A particle in a polyiamond of 13 triangles

·· ▼A ▲B ▼C ▲D ·· ··
▼E ▲F ▼G ▲H ▼I ▲J ▼K
·· ·· ·· ▼L ▲M ·· ··

These equilateral triangles of side 1 are joined along their common edges. Bound the lowest eigenvalue λ₁ of the continuum −∇² with hard walls. Where is the particle?

Bounds are rounded outwards (lower ones down, upper ones up), and the tabulated levels μ are rounded down. Gaps come from the printed bounds.

The area is 13√3/4, so Faber–Krahn gives λ₁ ≥ 3.227. Along the three lattice directions, chord lengths ℓ are at most (4, 3, 2) in G and H; (4, 2, 2) in I; (3, 2, 2) in B. Each chord costs at least π²/ℓ², |∇ψ|² is 2/3 of the three squared derivatives' sum, and no triangle, listed or not, has a smaller Σ1/ℓ² than the first, so λ₁ ≥ (2π²/3)(1/16 + 1/9 + 1/4) ≥ 2.787.

Crouzeix–Raviart functions are linear on each triangle and match only at edge midpoints. Their lowest level μ obeys μu = 16u − 4s, where s sums u over the other edges of an edge's two triangles. By Collatz–Wielandt, the largest s/u for any positive u on the 13 inner edges bounds μ from below:

edge | u | s | s/u ≤
AB | 37 | 44 + 70 = 114 | 3.082
BC | 44 | 37 + 70 + 30 = 137 | 3.114
BG | 70 | 37 + 44 + 55 + 82 = 218 | 3.115
CD | 30 | 44 + 48 = 92 | 3.067
DI | 48 | 30 + 74 + 44 = 148 | 3.084
EF | 18 | 55 | 3.056
FG | 55 | 70 + 18 + 82 = 170 | 3.091
GH | 82 | 70 + 55 + 74 + 56 = 255 | 3.110
HI | 74 | 48 + 82 + 56 + 44 = 230 | 3.109
HL | 56 | 82 + 74 + 18 = 174 | 3.108
IJ | 44 | 48 + 74 + 15 = 137 | 3.114
JK | 15 | 44 | 2.934
LM | 18 | 56 | 3.112

So μ ≥ 16 − 4×109/35 = 124/35, from BG. Liu's bound 1/λ₁ ≤ 1/μ + (0.1893h)² allows for what such functions miss on triangles of side h. With h = 1 it gives λ₁ ≥ 3.143. From above, take a continuous piecewise linear ψ with these values on the lattice with h = 1/2, where dots lie on the wall:

     ·   ·   ·   ·   ·
       ·   7  13  11   ·
 ·   ·   ·  15  20  13   ·   ·   ·
   ·   2   8  16  15   7   2   ·
     ·   ·   ·   8   ·   ·   ·
               ·   2   ·
                 ·   ·   ·

With Σψ² = 1803 and Σψψ′ = 3750 over neighbouring pairs, λ₁ ≤ 32(5409 − 3750)/(5409 + 3750) ≤ 5.797. On finer meshes, the same two methods give:

h | edges | μ | lower | upper | gap/upper | time
1/2 | 65 | 4.398 | 4.231 | 5.792 | 27% | 9 ms
1/4 | 286 | 4.7199 | 4.670 | 5.198 | 10% | 20 ms
1/8 | 1196 | 4.8427 | 4.829 | 5.019 | 3.8% | 30 ms
1/16 | 4888 | 4.890 | 4.886 | 4.959 | 1.5% | 0.2 s (also bounding λ₂ to λ₅)

Given λ₂ ≥ 10.8 from the last mesh, Lehmann–Goerisch with 1677 quartic functions narrows this to 4.92205 ≤ λ₁ ≤ 4.92234.

From the largest down, the probabilities in the best trial state, and in brackets those of the Crouzeix–Raviart eigenvector at h = 1 (both uncertified), are H 21.4% (23.7%), G 21.0% (22.6%), I 17.0% (14.8%), B 15.7% (12.7%), D 9.4% (4.8%), C 9.2% (4.3%), L 2.0% (5.4%), F 1.9% (5.1%), J 1.3% (3.2%), A 0.8% (2.1%), M 0.1% (0.5%), E 0.1% (0.5%) and K 0.1% (0.3%).